How a Zeeman field on O7 polarizes the rest of 2-pyrimidinone

2-Pyrimidinone, C₄H₄N₂O, is the planar ring NH–C(O)–N–CH–CH–CH, numbered 1 to 6 in that order, with O7 on C2. The ring atoms lie on a circle in the yz plane, with z pointing from its centre to N1 and numbers increasing from +z towards +y, and outside bonds are radial. It has N1–C2 = 1.41, C2–N3 = 1.40, N3–C4 = 1.30, C4–C5 = 1.43, C5–C6 = 1.37, C6–N1 = 1.36, C2–O7 = 1.21, N–H = 1.01 and C–H = 1.09 Å. Ĥ is the Coulomb Hamiltonian of 8 π electrons (42 more are frozen) in 7 orbitals: π₁² π₂² π₃² π₄² of Hartree–Fock (RHF) in cc-pVDZ, and the 3 virtual π combinations closest to the STO-3G space. Its rounded integrals define a finite-basis problem, not the continuum one. Energies are in Eh, with totals counted from E(RHF) = −337.586 Eh. The Fock levels are π₁ −0.624 (34% on N1), π₂ −0.493 (38% on O7), π₃ −0.467 (34% on C4), π₄ −0.335 (34% on C5), π₅ 0.165 (33% on C4), π₆ 0.250 (35% on C2) and π₇ 0.408 (22% on C2). Percentages are uncertified weights of orbitals on atoms and, below, of vectors in excitations i → a of the RHF determinant (only the largest are listed).

ψ is the lowest of 490 ¹A′ states (in Cs), with energy E₀. Let O_b be the π spin S_z on atom b, in Löwdin-orthogonalized projections of the valence STO-3G functions. Adding −εO_a to Ĥ, where a is O7, changes ⟨O_b⟩ by εR_b to first order. Bound R_b, first when b is C6. Bounds are rounded outwards. Widths are taken from the printed bounds; other table entries, intermediate steps and diagnostics use unrounded values.

As an exception, the self-response's ratio to the uncoupled one comes from the printed numbers. Its range is rounded outwards.

R_b = 2⟨f|K⁻¹|g⟩, where K = Ĥ − E₀, and f and g are O_aψ and O_bψ, both triplets. An untimed diagonalization, then verified, supplies ψ and the gap in K ⪰ Δ for each symmetry in which f has a part:
symmetry | states | lowest state | Δ | f consists of | ‖f‖ | ‖g‖ | ⟨f, g⟩
³A′ | 588 | 71% π₄ → π₅ | 0.183 | 32% π₂ → π₆ and 17% π₄ → π₆ | 0.3583 | 0.3954 | 0.0026

For any x and y, with residuals r = f − Kx and s = g − Ky, J = ⟨f, y⟩ + ⟨x, s⟩ is off by ⟨r|K⁻¹|s⟩. As ‖2K⁻¹ − 1/Δ‖ ≤ 1/Δ, R_b lies in 2J + (⟨r, s⟩ ± ‖r‖‖s‖)/Δ (Barnsley–Robinson). With x = y = 0 this is (0.002575 ± 0.3583×0.3954)/0.183 ≈ [−0.77, 0.79]. Taking x = f/ω, with f's mean excitation energy ω = 0.289, and y likewise, gives 0.0362 + (0.001329 ± 0.09314×0.1728)/0.183 ≈ [−0.05, 0.14]. Later rows make J stationary in larger spaces: the span of O_cψ over all atoms c, or excitations of the determinant. Widths are relative to the uncertified R_b = 0.0381.
x and y | dimension | ms | 2J | centre shift | ± | R_b | relative width | R_a
x = y = 0 | 0 | 2 | 0 | 0.014 | 0.774 | [−0.77, 0.79] | 4090% | [0.00, 1.41]
x ∝ f, y ∝ g | 1 | 3 | 0.036 | 0.007 | 0.088 | [−0.05, 0.14] | 499% | [0.887, 0.982]
span of all O_cψ | 6 | 3 | 0.038 | 0.004 | 0.054 | [−0.02, 0.10] | 315% | [0.912, 0.962]
singles | 12 | 7 | 0.027 | 0.027 | 0.6 | [−0.55, 0.66] | 3180% | [0.72, 1.74]
up to doubles | 96 | 8 | 0.025 | 0.034 | 0.575 | [−0.52, 0.64] | 3040% | [0.75, 1.73]
up to triples | 312 | 10 | 0.0376 | 0.0028 | 0.0467 | [−0.007, 0.088] | 249% | [0.920, 0.995]
up to quadruples | 510 | 18 | 0.0376 | 0.0024 | 0.0256 | [0.014, 0.066] | 136% | [0.924, 0.968]
up to quintuples | 582 | 21 | 0.03809 | 0.000009 | 0.000063 | [0.03803, 0.03817] | 0.37% | [0.928388, 0.928454]

The 6 vectors made from the correlated ψ give an interval 9.7 times narrower than the 96 excitations of the determinant.

For all atoms, beside the uncertified sum over uncoupled RHF orbitals:
b | bonds from O7 | ⟨f, g⟩ | uncoupled | x ∝ f, y ∝ g | span of all O_cψ | up to quintuples | first of all the trial spaces to fix the sign
O7 | 0 | 0.1284 | 0.261 | [0.887, 0.982] | [0.912, 0.962] | [0.928388, 0.928454] | x ∝ f, y ∝ g
C2 | 1 | −0.1023 | −0.179 | [−0.72, −0.59] | [−0.681, −0.626] | [−0.649645, −0.649603] | x ∝ f, y ∝ g
N1 | 2 | −0.0145 | −0.035 | [−0.21, −0.10] | [−0.204, −0.131] | [−0.163478, −0.163409] | x ∝ f, y ∝ g
N3 | 2 | −0.0026 | −0.012 | [−0.09, 0.12] | [−0.05, 0.08] | [0.015314, 0.015390] | up to quintuples
C4 | 3 | −0.0055 | −0.017 | [−0.16, 0.01] | [−0.13, −0.02] | [−0.080306, −0.080252] | span of all O_cψ
C6 | 3 | 0.0026 | 9×10⁻⁵ | [−0.05, 0.14] | [−0.02, 0.10] | [0.03803, 0.03817] | up to quadruples
C5 | 4 | −0.0060 | −0.018 | [−0.18, 0.00] | [−0.15, −0.04] | [−0.088566, −0.088485] | span of all O_cψ

Alternation of the sign with the number of bonds provably fails at N1, C6 and C5. The uncoupled estimate has the wrong sign at N3. By the best bounds on R_a, the self-response is 3.55 to 3.56 times the uncoupled one.